Building Bazley's bound for ¹A₁g, ³Eu and ¹Eu in He₄⁶⁺ (square, R = 1.25 bohr)

Two electrons move in the continuum around fixed nuclei: He(1), He(2), He(3) and He(4) go round a square of side R, where R = 1.25. In atomic units Ĥ = h₁ + h₂ + 1/r₁₂, with h = −∇²/2 − 2/r_He(1) − 2/r_He(2) − 2/r_He(3) − 2/r_He(4). Energies omit the nuclear repulsion, 4·4/1.25 + 2·4/1.768 ≈ 17.325. The point group is D4h, with He(1) at (0.88, 0, 0), He(2) at (0, 0.88, 0), He(3) at (−0.88, 0, 0) and He(4) at (0, −0.88, 0). In each of the sectors ¹A₁g (totally symmetric), ³Eu (transforming like x) and ¹Eu, the levels are E₀ ≤ E₁ ≤ …, with each multiplet counted once. Which configurations carry the lower bound on E₀?

Bounds are rounded outwards (lower ones down, upper ones up). Gaps and percentages come from the printed numbers.

The states of h below −1.57 are counted by the eigenvalues above 1 of its Birman–Schwinger kernel. Expanding that in 2024 Sturmians, with a bound on the rest, shows that eigenvalue number 29 is at most 0.956, so there are only 28: 5×a₁g + 5×eu + 2×b₁g + 3×a₂u + 2×b₂g + 2×eg + b₂u + b₁u. Gaussian orbitals |i⟩ approximate those, and 2×eu + 2×a₁g + b₂g + eg more, marked °, allow for correlation. Bounds on their residuals prove h ≥ Σ eᵢ|i⟩⟨i| − 1.57(1 − P), where P projects on all 37. These are the main ones used below, with their radius about the centre of charge and their e:

orbital | √⟨r²⟩ | e
1a₁g | 0.909 | −7.296
1eu | 1.10 | −5.902
1b₁g | 1.24 | −4.607
1a₂u | 1.31 | −4.227
2a₁g | 1.7 | −3.539
1b₂g | 1.6 | −3.354
3a₁g | 1.8 | −3.001
2eu | 2.2 | −2.770
3eu | 2.1 | −2.227
4a₁g | 3.0 | −2.040
5eu | 3.8 | −1.635
6a₁g° | 2.3 | −1.058
7eu° | 2.4 | −0.542

Without repulsion a configuration has its bare energy, the sum of its e. A state with an electron outside P is only known to lie above −7.296 − 1.57 = −8.866, a ceiling on every bound from these orbitals. Bazley's projection restores part of the repulsion: by Cauchy–Schwarz, 1/r₁₂ is at least the operator that is (Q r₁₂ Q)⁻¹ on a set Q of configurations and 0 elsewhere, so that replacement lowers every level. A bound is set either by an eigenvalue of the matrix inside Q or by something left outside. Q starts from the lowest configuration. Each later step adds the lowest one outside if that holds the bound down, and otherwise the one that gains most at that step. The first few give a certificate: with their bare energies D on a diagonal and a rounded matrix M ≥ Q r₁₂ Q, completing squares in D + M⁻¹ − x leaves as many negative ones as there are eigenvalues below x. That is done with the exact M⁻¹ and shown rounded, without terms under 0.0005, and rounding M and x can leave it a little below the table's row for the same configurations. The conclusions use each table's last row, and not these short certificates.

¹A₁g has 7·8/2 (a₁g⊗a₁g) + 7·8/2 (eu⊗eu) + 2·3/2 (b₁g⊗b₁g) + 3·4/2 (a₂u⊗a₂u) + 3·4/2 (b₂g⊗b₂g) + 3·4/2 (eg⊗eg) + 1·2/2 (b₂u⊗b₂u) + 1·2/2 (b₁u⊗b₁u) = 79 configurations. From above, 128 correlated Gaussians give −13.5873, which leaves 1.0047 to recover from bare (1a₁g)².

added to Q | its bare energy | bound set by | E₀ ≥ | recovered
(1a₁g)² | −7.296 − 7.296 = −14.592 | Q's matrix | −13.747 | 84.1%
(1eu)² | −5.902 − 5.902 = −11.804 | Q's matrix | −13.697 | 89.1%
1a₁g 2a₁g | −7.296 − 3.539 = −10.835 | Q's matrix | −13.674 | 91.4%
1eu 2eu | −5.902 − 2.770 = −8.672 | Q's matrix | −13.669 | 91.9%
(1a₂u)² | −4.227 − 4.227 = −8.454 | Q's matrix | −13.664 | 92.4%
1a₁g 4a₁g | −7.296 − 2.040 = −9.336 | Q's matrix | −13.660 | 92.8%
1a₁g 6a₁g° | −7.296 − 1.058 = −8.354 | Q's matrix | −13.654 | 93.4%
all 79 |  | Q's matrix | −13.623 | 96.4%

For the first three, with x = −13.675:

rows of M | rows of M⁻¹, to four decimals | diagonal of D + M⁻¹ − x
1.183  −0.353  −0.290 | 0.9414  0.2183  0.1262 | 0.0244
−0.353  1.378  0.250 | 0.2183  0.7958  −0.0784 | 2.6668
−0.290  0.250  1.731 | 0.1262  −0.0784  0.6102 | 3.4502

The quadratic form is about 3.450(v₃ + 0.037v₁ − 0.023v₂)² + 2.665(v₂ + 0.083v₁)² + 0.0014v₁². Outside Q nothing is below 1a₁g 3a₁g at −10.297, so E₀ ≥ −13.675, against the table's −13.674.

³Eu has 7·7 (a₁g⊗eu) + 7·2 (eu⊗b₁g) + 7·3 (eu⊗b₂g) + 3·3 (a₂u⊗eg) + 3·1 (eg⊗b₂u) + 3·1 (eg⊗b₁u) = 99 configurations. From above, 256 correlated Gaussians give −12.4940, which leaves 0.7040 to recover from bare 1a₁g 1eu.

added to Q | its bare energy | bound set by | E₀ ≥ | recovered
1a₁g 1eu | −7.296 − 5.902 = −13.198 | Q's matrix | −12.559 | 90.8%
1eu 2a₁g | −5.902 − 3.539 = −9.441 | Q's matrix | −12.542 | 93.2%
1eu 1b₁g | −5.902 − 4.607 = −10.509 | Q's matrix | −12.535 | 94.2%
1a₁g 2eu | −7.296 − 2.770 = −10.066 | Q's matrix | −12.530 | 94.9%
1eu 1b₂g | −5.902 − 3.354 = −9.256 | Q's matrix | −12.527 | 95.3%
1eu 4a₁g | −5.902 − 2.040 = −7.942 | Q's matrix | −12.524 | 95.7%
1eu 6a₁g° | −5.902 − 1.058 = −6.960 | Q's matrix | −12.519 | 96.4%
all 99 |  | Q's matrix | −12.503 | 98.7%

For the first three, with x = −12.536:

rows of M | rows of M⁻¹, to four decimals | diagonal of D + M⁻¹ − x
1.565  −0.303  −0.201 | 0.6676  0.1010  0.0706 | 0.0056
−0.303  1.935  0.098 | 0.1010  0.5335  −0.0182 | 3.6285
−0.201  0.098  1.760 | 0.0706  −0.0182  0.5773 | 2.6043

The quadratic form is about 3.629(v₂ + 0.028v₁ − 0.005v₃)² + 2.604(v₃ + 0.027v₁)² + 0.0008v₁². Outside Q nothing is below 1a₁g 2eu at −10.066, so E₀ ≥ −12.536, against the table's −12.535.

¹Eu has 7·7 (a₁g⊗eu) + 7·2 (eu⊗b₁g) + 7·3 (eu⊗b₂g) + 3·3 (a₂u⊗eg) + 3·1 (eg⊗b₂u) + 3·1 (eg⊗b₁u) = 99 configurations. From above, 256 correlated Gaussians give −12.0651, which leaves 1.1329 to recover from bare 1a₁g 1eu.

added to Q | its bare energy | bound set by | E₀ ≥ | recovered
1a₁g 1eu | −7.296 − 5.902 = −13.198 | Q's matrix | −12.259 | 82.9%
1eu 1b₁g | −5.902 − 4.607 = −10.509 | Q's matrix | −12.221 | 86.2%
1a₁g 2eu | −7.296 − 2.770 = −10.066 | Q's matrix | −12.203 | 87.8%
1eu 1b₂g | −5.902 − 3.354 = −9.256 | Q's matrix | −12.195 | 88.5%
1a₁g 7eu° | −7.296 − 0.542 = −7.838 | Q's matrix | −12.188 | 89.2%
1a₁g 5eu | −7.296 − 1.635 = −8.931 | Q's matrix | −12.178 | 90.0%
1eu 3a₁g | −5.902 − 3.001 = −8.903 | Q's matrix | −12.174 | 90.4%
all 99 |  | Q's matrix | −12.129 | 94.4%

For the first three, with x = −12.204:

rows of M | rows of M⁻¹, to four decimals | diagonal of D + M⁻¹ − x
1.065  −0.278  −0.229 | 1.0179  0.2186  0.1015 | 0.0239
−0.278  1.286  0.018 | 0.2186  0.8246  0.0156 | 2.5196
−0.229  0.018  2.258 | 0.1015  0.0156  0.4530 | 2.5910

The quadratic form is about 2.591(v₃ + 0.039v₁ + 0.006v₂)² + 2.520(v₂ + 0.087v₁)² + 0.0010v₁². Outside Q nothing is below 1a₁g 3eu at −9.523, so E₀ ≥ −12.204, against the table's −12.203.

Taking out of the full Q every configuration with an orbital of one symmetry lowers the bounds by:

orbitals | ¹A₁g | ³Eu | ¹Eu
a₁g | 0.969 (to bare (1a₁g)²) | 0.695 (to bare 1a₁g 1eu) | 1.069 (to bare 1a₁g 1eu)
eu | 0.064 | 0.695 (to bare 1a₁g 1eu) | 1.069 (to bare 1a₁g 1eu)
b₁g | 0.005 | 0.010 | 0.045
b₂g | 0.002 | 0.006 | 0.021
a₂u | 0.007 | 0.001 | 0.009
eg | 0.002 | 0.001 | 0.009
b₂u | under 0.001 | under 0.001 | under 0.001
b₁u | under 0.001 | under 0.001 | under 0.001

The full bounds took 28 s. In the vector that attains each (uncertified), the slack comes from the projected repulsion and from replacing h by e. Those two parts reach from the unrounded bound up to that vector's own true energy, and so need not add up to the gap to the Gaussians' upper bound. That gap is also given relative to the ionization energy (the ion's ground energy, from a separate trial function, less this level's upper bound: −7.295 + 13.587 = 6.292 for ¹A₁g, −7.295 + 12.494 = 5.199 for ³Eu, −7.295 + 12.065 = 4.770 for ¹Eu).

sector | leading weights | true − projected repulsion | ⟨h₁ + h₂⟩ − bare | gap
¹A₁g | (1a₁g)² 0.985, (1eu)² 0.010, 1a₁g 2a₁g 0.0030 | 0.9607 − 0.9204 = 0.0403 | 0.0014 | 0.0357 (0.57%)
³Eu | 1a₁g 1eu 0.996, 1eu 2a₁g 0.0011, 1eu 1b₁g 0.0010 | 0.6903 − 0.6830 = 0.0073 | 0.0013 | 0.0090 (0.17%)
¹Eu | 1a₁g 1eu 0.984, 1eu 1b₁g 0.0094, 1a₁g 2eu 0.0032 | 1.0937 − 1.0183 = 0.0754 | 0.0019 | 0.0639 (1.3%)